Bounds on the lowest ²A₁ and ⁴B₂ levels of three electrons on charges 1, 3/2, 1 and 1 (centred triangle, R = 2 bohr)

Three electrons move in the continuum around fixed point charges: X(2), X(3) and X(4) form an equilateral triangle, at a distance R from X(1) at its centre, where R = 2. In atomic units Ĥ = h₁ + h₂ + h₃ + 1/r₁₂ + 1/r₁₃ + 1/r₂₃, with h = −∇²/2 − 1/r_X(1) − (3/2)/r_X(2) − 1/r_X(3) − 1/r_X(4). Energies omit the Coulomb energy among the centres, 2·1/2 + (3/2)/2 + 1/3.464 + 2·(3/2)/3.464 ≈ 2.905. The point group is C2v, with X(1) at (0, 0, −0.22), X(2) at (0, 0, 1.78), X(3) at (0, 1.73, −1.22) and X(4) at (0, −1.73, −1.22). In each of the sectors ²A₁ (totally symmetric) and ⁴B₂ (transforming like y), the levels are E₀ ≤ E₁ ≤ …, with each multiplet counted once. Enclose E₀.

Bounds are rounded outwards (lower ones and ρ down, upper ones up). Percentage gaps come from the printed numbers.

The simplest bound unites the centres. With the hydrogen-like g_A = −∇²/2 − 4.5/r_A, h = (2/9)g_X(1) + (1/3)g_X(2) + (2/9)g_X(3) + (2/9)g_X(4), so dropping the repulsion and filling each g's shells gives at least −22.78125 for doublets (1s² 2s) and −15.1875 for quartets (1s 2s 2p). The states of h below −0.479 are counted by the eigenvalues above 1 of its Birman–Schwinger kernel. Expanding that in 1540 Sturmians, with a bound on the rest, shows that eigenvalue number 29 is at most 0.98, so there are only 28: 12×a₁ + 7×b₂ + 6×b₁ + 3×a₂. Gaussian orbitals |i⟩ approximate those, and 4×a₁ + 2×b₂ + b₁ + a₂ more allow for correlation. Bounds on their residuals prove h ≥ Σ eᵢ|i⟩⟨i| − 0.479(1 − P), where P projects on all 36. These are the main ones used below, with their radius about the centre of charge, their mean inverse distance from each kind of centre (which shows where they sit) and their e:

orbital | √⟨r²⟩ | ⟨1/r_X(1)⟩ | ⟨1/r_X(2)⟩ | ⟨1/r_X(3)⟩ | e
1a₁ | 1.63 | 0.86 | 1.04 | 0.40 | −2.3573
2a₁ | 1.91 | 0.77 | 0.93 | 0.49 | −1.9689
1b₂ | 2.28 | 0.54 | 0.33 | 0.72 | −1.6464
3a₁ | 2.48 | 0.73 | 0.44 | 0.59 | −1.3626
1b₁ | 2.3 | 0.53 | 0.44 | 0.37 | −1.3013
2b₂ | 2.7 | 0.42 | 0.49 | 0.39 | −1.1176
4a₁ | 2.9 | 0.45 | 0.41 | 0.40 | −1.0782
1a₂ | 3.3 | 0.36 | 0.30 | 0.35 | −0.8950
3b₂ | 4.3 | 0.33 | 0.25 | 0.32 | −0.8058

Without repulsion a configuration has its bare energy, the sum of its e. Bazley's projection restores part of the repulsion: by Cauchy–Schwarz, 1/r₁₂ is at least the operator that is (Q r₁₂ Q)⁻¹ on a set Q of orbital pairs and 0 elsewhere. One use of it is to split Ĥ into pairs, as half the sum of hᵢ + hⱼ + 2/rᵢⱼ. Each term is then above −3.563 (³A₁) as a triplet and −3.667 (¹A₁) as a singlet. That gives (3/4)(−3.563 − 3.667) ≥ −5.423 for doublets, which have on average 3/2 pairs of each kind, and (3/2)(−3.563) ≥ −5.345 for quartets, whose three pairs are all triplets. With the three projected repulsions kept together, a state with an electron outside P is only known to lie above the other two electrons' bound plus that electron's −0.479. That is a ceiling on the bounds, at −4.128 − 0.479 = −4.607 for doublets and −3.929 − 0.479 = −4.408 for quartets. With all pairs in Q, the sectors with the lowest bounds are:

sector | lowest configuration | bare | configurations | E₀ ≥
²A₁ | (1a₁)² 2a₁ | −2.3573 − 2.3573 − 1.9689 = −6.6835 | 4200 | −5.194
²B₂ | (1a₁)² 1b₂ | −2.3573 − 2.3573 − 1.6464 = −6.3610 | 4025 | −5.048
²B₁ | (1a₁)² 1b₁ | −2.3573 − 2.3573 − 1.3013 = −6.0159 | 3735 | −4.683
²A₂ | (1a₁)² 1a₂ | −2.3573 − 2.3573 − 0.8950 = −5.6096 | 3580 | ceiling
⁴B₂ | 1a₁ 2a₁ 1b₂ | −2.3573 − 1.9689 − 1.6464 = −5.9726 | 1855 | −4.890
⁴A₁ | 1a₁ 2a₁ 3a₁ | −2.3573 − 1.9689 − 1.3626 = −5.6888 | 1820 | −4.574
⁴B₁ | 1a₁ 2a₁ 1b₁ | −2.3573 − 1.9689 − 1.3013 = −5.6275 | 1745 | −4.508
⁴A₂ | 1a₁ 1b₂ 1b₁ | −2.3573 − 1.6464 − 1.3013 = −5.3050 | 1720 | ceiling

The next bare energies in ²A₁ are 1a₁ (2a₁)² at −6.2951, (1a₁)² 3a₁ at −6.0772 and (1a₁)² 4a₁ at −5.7928. The next bare energies in ⁴B₂ are 1a₁ 2a₁ 2b₂ at −5.4438, 1a₁ 1b₂ 3a₁ at −5.3663 and 1a₁ 2a₁ 3b₂ at −5.1320. With Q limited to pairs of the lowest orbitals (46 s in all), the ceiling and the first two levels' bounds are:

orbitals | ²A₁ ceiling | E₀ ≥ | E₁ ≥ | ⁴B₂ ceiling | E₀ ≥ | E₁ ≥
2 | −4.645 | −5.651 | −5.529 | −4.483 | −5.602 | −5.367
3 | −4.643 | −5.527 | −5.318 | −4.435 | −5.073 | −5.030
4 | −4.631 | −5.250 | −5.230 | −4.423 | −5.062 | −4.930
6 | −4.627 | −5.244 | −5.227 | −4.423 | −4.925 | −4.749
9 | −4.624 | −5.234 | −5.020 | −4.420 | −4.915 | −4.747
13 | −4.621 | −5.225 | −4.944 | −4.417 | −4.906 | −4.622
28 | −4.617 | −5.217 | −4.935 | −4.415 | −4.900 | ceiling
32 | −4.613 | −5.206 | −4.918 | −4.412 | −4.895 | ceiling
36 | −4.607 | −5.194 | −4.906 | −4.408 | −4.890 | ceiling

For a normalized ψ of K symmetrized correlated Gaussians, λ = ⟨Ĥ⟩ is an upper bound and r = (Ĥ − λ)ψ is the residual. If λ < ρ ≤ E₁, then (Ĥ − E₀)(Ĥ − ρ) ≥ 0, which gives Temple's E₀ ≥ λ − ‖r‖²/(ρ − λ). Even with half its kinetic energy, h is certified to stay above −3.9. So with T the electrons' kinetic energy and any s > 0, Ĥ + c ≥ (T + s)/2 for c = 11.7 + s/2. Dividing the product by Ĥ + c discounts the residual's short wavelengths, and gives the weighted bound E₀ ≥ λ − μ(ρ + c)/(ρ − λ) for a certified μ ≥ 2⟨r|(T + s)⁻¹|r⟩. Both norms are rounded up far enough to cover the rounding of λ.

²A₁ has ρ = −4.906, s = 2 and c = 12.7:

K | λ | ‖r‖² | μ | Temple's bound | weighted bound | seconds
2 | −4.915 | 2.42 | 0.278 | −273.9 | −245.663 | 0.2
4 | −4.998 | 2.36 | 0.199 | −30.7 | −21.857 | 0.5
8 | −5.084 | 1.75 | 0.0989 | −14.92 | −9.415 | 1.2
16 | −5.123 | 1.49 | 0.0479 | −11.99 | −6.844 | 3.0
32 | −5.140 | 0.979 | 0.0210 | −9.33 | −5.840 | 8.0
64 | −5.148 | 0.525 | 0.00720 | −7.32 | −5.380 | 27
128 | −5.1507 | 0.334 | 0.00215 | −6.52 | −5.2192 | 100

In the last row ρ − λ = 0.2447, so the weighted bound subtracts 0.00215·7.794/0.2447 ≤ 0.0685.

⁴B₂ has ρ = −4.408, s = 2 and c = 12.7:

K | λ | ‖r‖² | μ | Temple's bound | weighted bound | seconds
2 | −4.680 | 2.44 | 0.246 | −13.66 | −12.180 | 0.3
4 | −4.793 | 2.26 | 0.125 | −10.67 | −7.486 | 0.5
8 | −4.838 | 1.58 | 0.0519 | −8.52 | −5.839 | 1.1
16 | −4.859 | 1.12 | 0.0230 | −7.35 | −5.282 | 2.8
32 | −4.867 | 0.666 | 0.00737 | −6.32 | −5.001 | 8.8
64 | −4.8706 | 0.393 | 0.00227 | −5.721 | −4.9113 | 30
128 | −4.8714 | 0.183 | 0.000617 | −5.267 | −4.8825 | 97

In the last row ρ − λ = 0.4634, so the weighted bound subtracts 0.000617·8.292/0.4634 ≤ 0.0111.

Here are the lower bounds together. In brackets is each one's gap to the best upper bound, relative to the ionization energy (the ion's ground energy, from a separate trial function, less this level's upper bound: −4.106 + 5.150 = 1.044 for ²A₁) and the mean electron repulsion (1.019 for ⁴B₂).

method | ²A₁ | ⁴B₂
united centres | −22.782 (1689%) | −15.188 (1012%)
bare | −6.6835 (147%) | −5.9726 (108%)
pairs | −5.423 (26%) | −5.345 (46%)
Bazley, 36 orbitals | −5.194 (4.1%) | −4.890 (1.8%)
Temple | −6.52 (131%) | −5.267 (39%)
weighted | −5.2192 (6.6%) | −4.8825 (1.1%)
E₀ ∈ | [−5.194, −5.1507] | [−4.8825, −4.8714]

⁴B₂ − ²A₁ is in [0.2682, 0.3226], and the first row whose bound on ⁴B₂ proves that order is "Bazley, 36 orbitals". Adding at most 2.905 for the centres puts ²A₁ below −2.245, at least 0.120 below separated centres with one 1s electron on a charge 3/2, one 1s electron on a charge 1 and one 1s electron on another charge 1 (−9/8 − 1/2 − 1/2 = −2.125), which is not the only way to break up. Adding at least 2.904 for the centres puts ⁴B₂ above −1.979, at least 0.146 above separated centres with one 1s electron on a charge 3/2, one 1s electron on a charge 1 and one 1s electron on another charge 1. The lowest doublet is ²A₁, as the same methods give ²B₂ ≥ −5.048, ²B₁ ≥ −4.683 and at least −4.607 in every other sector. The lowest quartet is ⁴B₂, as the same methods give ⁴A₁ ≥ −4.574, ⁴B₁ ≥ −4.508 and at least −4.408 in every other sector. The last trial functions have these means, which are not bounds (Σ runs over the electrons or their pairs, and equivalent centres are averaged):

state | kinetic energy | r₁₂ | Σ1/rᵢⱼ | Σ1/r_X(1) | Σ1/r_X(2) | Σ1/r_X(3)
²A₁ | 2.248 | 2.82 | 1.305 | 2.176 | 2.430 | 1.441
⁴B₂ | 2.580 | 3.29 | 1.019 | 1.885 | 2.200 | 1.643